A one-dimensional mixture of three Bose gases and one Fermi gas with contact repulsion

Spinless particles fill an infinite line, with ħ = 1, total density 1 and pair potentials λc δ(x − x′). We bound the ground-state energy per particle, E, at λ = 0.02, 0.1, 1 and 2.

Species | Density | Mass | c with A | c with B | c with C | c with D
A (boson) | 0.3 | 1 | 4 | 1 | 0 | 1
B (boson) | 0.1 | 4 | 1 | 2 | 2 | 1
C (boson) | 0.5 | 1 | 0 | 2 | 5 | 2
D (fermion) | 0.1 | 2 | 1 | 1 | 2 | –

Bounds on E and e(γ) are rounded outwards (lower ones down, upper ones up). Gaps come from the printed numbers.

A Lieb–Liniger gas of density n, inverse mass μ and coupling g has the energy density μn³e(γ)/2, with γ = g/(μn). Here e rises from γ at weak coupling to π²/3, and is enclosed from its integral equation, at the unrounded γ. The lowest state of any symmetry is bosonic, so this is a lower bound for any set of species that share μ and g. Split H into such pieces, where the μ's of those that hold a species add to at most its 1/mass, and the g's of those that hold a pair to at most its λc. The pieces' energies add to a lower bound. Like fermions never meet, so their coupling counts as ∞.

λ | Piece | n | μ | g | γ | e(γ) ≥ | Energy
0.02 | BCD | 0.7 | 0.11 | 0.02 | 0.260 | 0.2079 | 0.003922
0.02 | AD | 0.4 | 0.097 | 0.02 | 0.515 | 0.3754 | 0.001165
0.02 | BC | 0.6 | 0.138 | 0.02 | 0.242 | 0.1949 | 0.002905
0.02 | CD | 0.6 | 0.14 | 0.02 | 0.238 | 0.1924 | 0.002909
0.02 | A | 0.3 | 0.903 | 0.06 | 0.221 | 0.1804 | 0.002199
0.02 | C | 0.5 | 0.612 | 0.04 | 0.131 | 0.1117 | 0.004273
0.02 | D | 0.1 | 0.153 | ∞ | ∞ | 3.289 | 0.000252
So E ≥ 0.01762. Unused coupling: AB 0.02.
0.1 | BCD | 0.7 | 0.13 | 0.1 | 1.10 | 0.6866 | 0.01531
0.1 | AD | 0.4 | 0.16 | 0.1 | 1.56 | 0.8874 | 0.00454
0.1 | BC | 0.6 | 0.12 | 0.1 | 1.39 | 0.8161 | 0.01058
0.1 | CD | 0.6 | 0.21 | 0.1 | 0.794 | 0.5337 | 0.01210
0.1 | A | 0.3 | 0.84 | 0.3 | 1.19 | 0.7290 | 0.00827
0.1 | C | 0.5 | 0.54 | 0.2 | 0.741 | 0.5051 | 0.01705
So E ≥ 0.0678. Unused coupling: AB 0.1.
1 | BCD | 0.7 | 0.18 | 1 | 7.94 | 2.140 | 0.0661
1 | AD | 0.4 | 0.098 | 0.71 | 18.1 | 2.674 | 0.0084
1 | BC | 0.6 | 0.07 | 0.51 | 12.1 | 2.442 | 0.0185
1 | CD | 0.6 | 0.222 | 1 | 7.51 | 2.097 | 0.0503
1 | A | 0.3 | 0.902 | 3.29 | 12.2 | 2.443 | 0.0297
1 | C | 0.5 | 0.528 | 2.49 | 9.43 | 2.268 | 0.0748
So E ≥ 0.247. Unused coupling: AB 1, AD 0.29, BB 0.49, BC 0.49.
2 | BCD | 0.7 | 0.22 | 2 | 13.0 | 2.485 | 0.0938
2 | AD | 0.4 | 0.02 | 0.3 | 37.5 | 2.966 | 0.0019
2 | BC | 0.6 | 0.0287 | 0.51 | 29.6 | 2.888 | 0.0090
2 | CD | 0.6 | 0.258 | 2 | 12.9 | 2.481 | 0.0691
2 | A | 0.3 | 0.98 | 7.7 | 26.2 | 2.842 | 0.0376
2 | B | 0.1 | 0.0013 | 1.49 | 11500 | 3.288 | 2×10⁻⁶
2 | C | 0.5 | 0.4933 | 5.49 | 22.3 | 2.773 | 0.0855
2 | D | 0.1 | 0.002 | ∞ | ∞ | 3.289 | 3×10⁻⁶
So E ≥ 0.296. Unused coupling: AB 2, AD 1.7, BC 1.49.

From above, a group of species shares one Lieb–Liniger wavefunction, with μ averaged over its particles and g over its pairs. Groups that overlap are independent, and add the mean field λc n n′ for each two of their species. Separate domains divide the line; n is then the density inside one, and its energy is weighted by its share.

λ | Group | Domain (share) | n | μ | g | γ | e(γ) ≤ | Energy
0.02 | A | 1 (1) | 0.3 | 1 | 0.08 | 0.267 | 0.2129 | 0.002874
0.02 | BC | 1 (1) | 0.6 | 0.875 | 49/600 | 0.156 | 0.1311 | 0.012389
0.02 | D | 1 (1) | 0.1 | 0.5 | ∞ | ∞ | 3.290 | 0.000823
Mean field adds 0.003400, so E ≤ 0.01949.
0.1 | A | 1 (1) | 0.3 | 1 | 0.4 | 1.33 | 0.7925 | 0.01070
0.1 | BC | 1 (1) | 0.6 | 0.875 | 49/120 | 0.778 | 0.5253 | 0.04964
0.1 | D | 1 (1) | 0.1 | 0.5 | ∞ | ∞ | 3.290 | 0.00082
Mean field adds 0.01700, so E ≤ 0.0782.
1 | A | 1 (0.8) | 0.375 | 1 | 4 | 10.7 | 2.356 | 0.0497
1 | C | 1 (0.8) | 0.625 | 1 | 5 | 8.00 | 2.147 | 0.2097
1 | B | 2 (0.2) | 0.5 | 0.25 | 2 | 16.0 | 2.609 | 0.0082
1 | D | 2 (0.2) | 0.5 | 0.5 | ∞ | ∞ | 3.290 | 0.0206
Mean field adds 0.0500, so E ≤ 0.339.
2 | A | 1 (0.78) | 5/13 | 1 | 8 | 20.8 | 2.743 | 0.0609
2 | C | 1 (0.78) | 25/39 | 1 | 10 | 15.6 | 2.595 | 0.2666
2 | B | 2 (0.09) | 10/9 | 0.25 | 4 | 14.4 | 2.549 | 0.0393
2 | D | 3 (0.13) | 10/13 | 0.5 | ∞ | ∞ | 3.290 | 0.0487
So E ≤ 0.416.

Method | λ = 0.02 | λ = 0.1 | λ = 1 | λ = 2
E ≥, pieces of one species (0.1 s per λ) | 0.01409 | 0.0517 | 0.179 | 0.209
E ≥, pieces of up to two species (0.09 s) | 0.01734 | 0.0666 | 0.243 | 0.291
E ≥, pieces of up to three species (0.1 s) | 0.01762 | 0.0678 | 0.247 | 0.296
E ≥, pieces of up to four species (0.1 s) | 0.01762 | 0.0678 | 0.247 | 0.296
E ≤, all independent | 0.01950 | 0.0788 | 0.450 | 0.750
E ≤, one group | 1.43932 | 1.4394 | 1.440 | 1.440
E ≤, all apart | 0.05301 | 0.1823 | 0.770 | 0.989
E ≤, best grouping | 0.01949 | 0.0782 | 0.339 | 0.416
best gap/upper bound | 9.6% | 13% | 27% | 29%